Barta's bound for the Heisenberg model on a wheel of 10 with spokes to alternate sites

For 11 spins 1/2, H = Σ Sᵢ·Sⱼ over 15 bonds: 1–2, 1–10, 1–11, 2–3, 3–4, 3–11, 4–5, 5–6, 5–11, 6–7, 7–8, 7–11, 8–9, 9–10, 9–11. Bound the lowest energy E with total Sᶻ = 1/2, and the step from E to the lowest energy with Sᶻ = 3/2.

Bounds are rounded outwards (lower ones down, upper ones up) unless marked “about”. Errors and the step's range come from the printed bounds.

Rotating the sublattice {1,3,5,7,9} by π about z (Marshall) makes every exchange element −1/2, so E ≥ min Hψ/ψ for any ψ > 0 on the 462 configurations with 5 spins down. By Lieb–Mattis the ground state has spin (6 − 5)/2 = 1/2, so E is its energy. If a counts antiparallel bonds, ψ = 1 has Hψ/ψ = 3.75 − a. As a is at most 15 and averages 15×2×5×6/(11×10) = 90/11, −11.25 ≤ E ≤ −4.431.

Take ψ = tᵃ with t = 1.29. Exchanging an antiparallel bond's spins adds −½t^(the change in a) to the diagonal energy. The worst configuration at each a:
a | configurations | down spins of the worst | Hψ/ψ
15 | 1 | {1,3,5,7,9} | −3.75 − ½(10t⁻³ + 5t⁻⁶) ≥ −6.622
13 | 5 | {2,4,6,8,11} | −2.75 − ½(2t⁻¹ + 6t⁻³ + 2t⁻⁴ + 3t⁻⁶) ≥ −5.610
12 | 15 | {1,4,6,8,11} | −2.25 − ½(2t + 2t⁻¹ + 2t⁻² + 4t⁻³ + 2t⁻⁴) ≥ −6.209
11 | 15 | {1,3,6,8,11} | −1.75 − ½(2t + 2 + 4t⁻¹ + t⁻² + 2t⁻³) ≥ −6.357
10 | 61 | {1,3,5,8,11} | −1.25 − ½(2t² + 2t + 6t⁻¹) ≥ −6.530
9 | 100 | {1,3,5,7,11} | −0.75 − ½(t⁶ + 2t + 6t⁻¹) ≥ −6.670
8 | 90 | {1,2,5,7,11} | −0.25 − ½(t⁴ + t³ + t² + 3t + 2t⁻¹) ≥ −6.251
7 | 100 | {2,3,4,6,8} | 0.25 − ½(t⁶ + t³ + 2t + 3t⁻¹) ≥ −5.581
6 | 55 | {1,2,3,7,11} | 0.75 − ½(2t⁴ + 2t³ + 2t) ≥ −5.456
5 | 15 | {1,2,3,4,11} | 1.25 − ½(t³ + 2t² + t + 1) ≥ −2.633
4 | 5 | {2…6} | 1.75 − ½(2t⁴ + 2t³) ≥ −3.166
So E ≥ −6.670. Raising t worsens the row a = 9, and lowering it a = 15. Numerically, those values of a hold 17% and 21% of the true state's weight.

For comparison, H is the sum of the stars of 3 bonds around {1,3,5,7,9}, with the minima −(3 + 2)/4, so E ≥ −5×1.25 = −6.25.

The eigenvector certifies −5.84058 ≤ E ≤ −5.84057. Barta's and Rayleigh's bounds, each optimized, with parameters counted after symmetry and errors relative to that upper end:
  tᵃ (1 parameter): −6.644 (14%) and −5.600 (4.1%)
  a factor per bond and site (4 parameters): −6.199 (6.1%) and −5.740 (1.7%)
  + pairs at distance 2 (7 parameters): −6.133 (5.0%) and −5.793 (0.81%)
  + all pairs (8 parameters): −6.044 (3.5%) and −5.801 (0.68%)
Rayleigh's best t is about 1.404, and at its unrounded value Barta's bound is about −8.1.

With 4 spins down, such functions give [−5.242, −4.991]. So by them alone the step lies between −5.242 + 5.801 = 0.559 and −4.991 + 6.044 = 1.053. That sector's eigenvector certifies [−5.00317, −5.00316], and the two eigenvectors narrow the difference to [0.8374, 0.83742].